Moment hierarchy for a compass–Heisenberg-type model on a six-coordinated trigonal net, K = (1, 1), J = 0.1

Spins 1/2 with Pauli matrices σ = (X, Y, Z) sit on an infinite six-coordinated trigonal net. Its 3D cell has six sites (A1 to A6), and A2(−1,0,0) is A2 shifted by (−1,0,0) cells. Each cell's 18 bonds form two symmetry classes:
class 1, K₁ = 1: x-bonds A1–A2, A1–A2(−1,0,0), A1–A3, A1–A3(1,0,0), A2–A6, A2–A6(1,0,0), A3–A4, A3–A4(1,0,0), A4–A5, A4–A5(−1,0,0), A5–A6, A5–A6(−1,0,0) (making one-dimensional strands)
class 2, K₂ = 1: y-bonds A1–A5(0,0,−1), A2–A4(2,−1,0), A3–A6(−1,1,−1); z-bonds A1–A5(0,1,−1), A2–A4(1,0,−1), A3–A6(−1,1,0) (making chains)
H = Σ K σᵞᵢσᵞⱼ + J Σ σᵢ·σⱼ counts each bond once, with J = 0.1. Here γ is the bond's own axis. Bound the ground-state energy per site, e.

Bounds and proved ranges are rounded outwards (lower ends down, upper ends up). Gaps and percentages come from the printed numbers.

Let k₁, k₂ be the means of ⟨σᵞσᵞ⟩ over each class and c₁, c₂ those of ⟨σ·σ⟩ over each class. Then e = 2k₁ + k₂ + 0.2 c₁ + 0.1 c₂. A symmetry that permutes the bonds' axes permutes X, Y and Z with them, by a rotation that includes time reversal if the permutation is odd. One bond is diagonal in Bell states, with levels −1.3, −0.9, 1.1, 1.1. Term by term, e ≥ −3 × 1.3 = −3.9000.

Any state bounds e from above. These repeat a unit along the given cell vectors, perhaps with commuting or disjoint gates on top, so that interval arithmetic can evaluate them on the infinite lattice.
optimized unit | repeated by | e ≤
six unentangled spins | (1,0,0) (0,1,0) (0,0,1) | −2.3 + 10⁻⁶
six spins with 18 commuting gates exp(−iθSᶻSᶻ), one a bond, in local axes | (1,0,0) (0,1,0) (0,0,1) | −2.3847
one 12-site cluster | (1,0,1) (1,−1,0) (0,1,−1) | −2.3427
one 15-site and one 3-site cluster joined by four 4-site and one 2-site gate | (2,−1,1) (1,0,−1) (0,1,0) | −2.3662

The matrix ⟨P†Q⟩ over any list of operators is positive semidefinite in every state. A ground state averaged over symmetries keeps its energy, so entries can be equated under translations and 12 point operations, and many vanish or coincide by spin symmetries and time reversal. Optimizing over the remaining entries, or moments, is a semidefinite program, whose dual certificate is verified in interval arithmetic. The list is centred on A1, with 1 included, and reach is the sum of an operator's sites' distances from the centre, in bonds. For example, with A1, A2, A5(0,0,−1), A5(0,1,−1) as sites 0 to 3, the matrix's real part includes
P \ Q | X₀ | X₁ | X₂ | iZ₀Y₂ | iZ₀Y₃
X₀ | 1 | k₁ | ⟨X₀X₂⟩ | k₂ | ⟨Y₀Y₃⟩
X₁ | k₁ | 1 | ⟨X₁X₂⟩ | 0 | 0
X₂ | ⟨X₀X₂⟩ | ⟨X₁X₂⟩ | 1 | −⟨Y₀Y₃⟩ | 0
iZ₀Y₂ | k₂ | 0 | −⟨Y₀Y₃⟩ | 1 | ⟨Y₂Y₃⟩
iZ₀Y₃ | ⟨Y₀Y₃⟩ | 0 | 0 | ⟨Y₂Y₃⟩ | 1

rung | operators added (how many) | moments | e ≥ | relative gap to −2.3847 | uncertified k₁, k₂, c₁, c₂ | seconds
1 | X, Y, Z to reach 1 (21); H's own bond strings to reach 1 (18) | 26 | −2.4709 | 3.6% | −0.93, −0.26, −1.07, −1.48 | <0.1
2 | X, Y, Z to reach 4 (585) | 1297 | −2.4699 | 3.6% | −0.93, −0.26, −1.08, −1.45 | 6
3 | other Pauli strings on bonds to reach 1 (36) | 1297 | −2.3943 | 0.40% | −0.96, −0.15, −1.03, −1.26 | 5
4 | H's own bond strings to reach 3 (108); other Pauli strings on bonds to reach 3 (216) | 4388 | −2.3935 | 0.37% | −0.96, −0.14, −1.03, −1.26 | 31

Starting from rung 3's −2.3943, each group of operators is either dropped or extended by one shell, and the extensions' gains were used to choose rung 4:
operators | e ≥ if dropped | next reach (how many) | moments | e ≥ if extended
X, Y, Z | −2.4709 | not run | – | –
H's own bond strings | −2.3943 | 3 (108) | 2637 | −2.3943
other Pauli strings on bonds | −2.4699 | 3 (216) | 3064 | −2.3935
Dropping X, Y, Z costs most, 0.0766 or 798% of that rung's gap. Of the extensions that were run, that of other Pauli strings on bonds gains most, 0.0008 or 8.3% of that rung's gap.

Rung 4 raises the −3.9000 found by hand to −2.3935, with a separate certificate that isn't printed. So −2.3935 ≤ e ≤ −2.3847, which is 0.0847 to 0.0935 below the unentangled state's −2.3. Diagonalizing 12 sites with periods (1,0,1) (1,−1,0) (0,1,−1) gives an uncertified −2.3868. Minimizing and maximizing a mean under rung 3 and e ≤ −2.3847 bounds it too.
symmetry-averaged mean | rung 4, uncertified | best trial state | proved range
k₁ | −0.959 | −0.963 | −0.981 to −0.927
k₂ | −0.145 | −0.131 | −0.194 to −0.097
c₁ | −1.029 | −1.018 | not run
c₂ | −1.258 | −1.241 | −1.341 to −1.137

At other values of J, rung 3 and a state with commuting gates, its repeating unit and angles chosen afresh for each row, give these bounds, beside the rung's uncertified means:
J | e ≥ | e ≤ | relative gap | k₁ | k₂ | c₁ | c₂
−0.5 | −1.6741 | −1.4767 | 13% | −0.59 | −0.24 | 0.07 | 0.37
−0.3 | −1.7200 | −1.6357 | 5.2% | −0.88 | −0.18 | −0.59 | 0.44
−0.1 | −1.9289 | −1.9004 | 1.5% | −0.96 | −0.15 | −0.87 | 0.44
0.3 | −3.0734 | −3.0526 | 0.68% | −0.94 | −0.16 | −1.09 | −1.27
0.5 | −3.7729 | −3.7363 | 0.98% | −0.92 | −0.17 | −1.13 | −1.27
0.9 | −5.2031 | −5.1244 | 1.5% | −0.88 | −0.19 | −1.17 | −1.26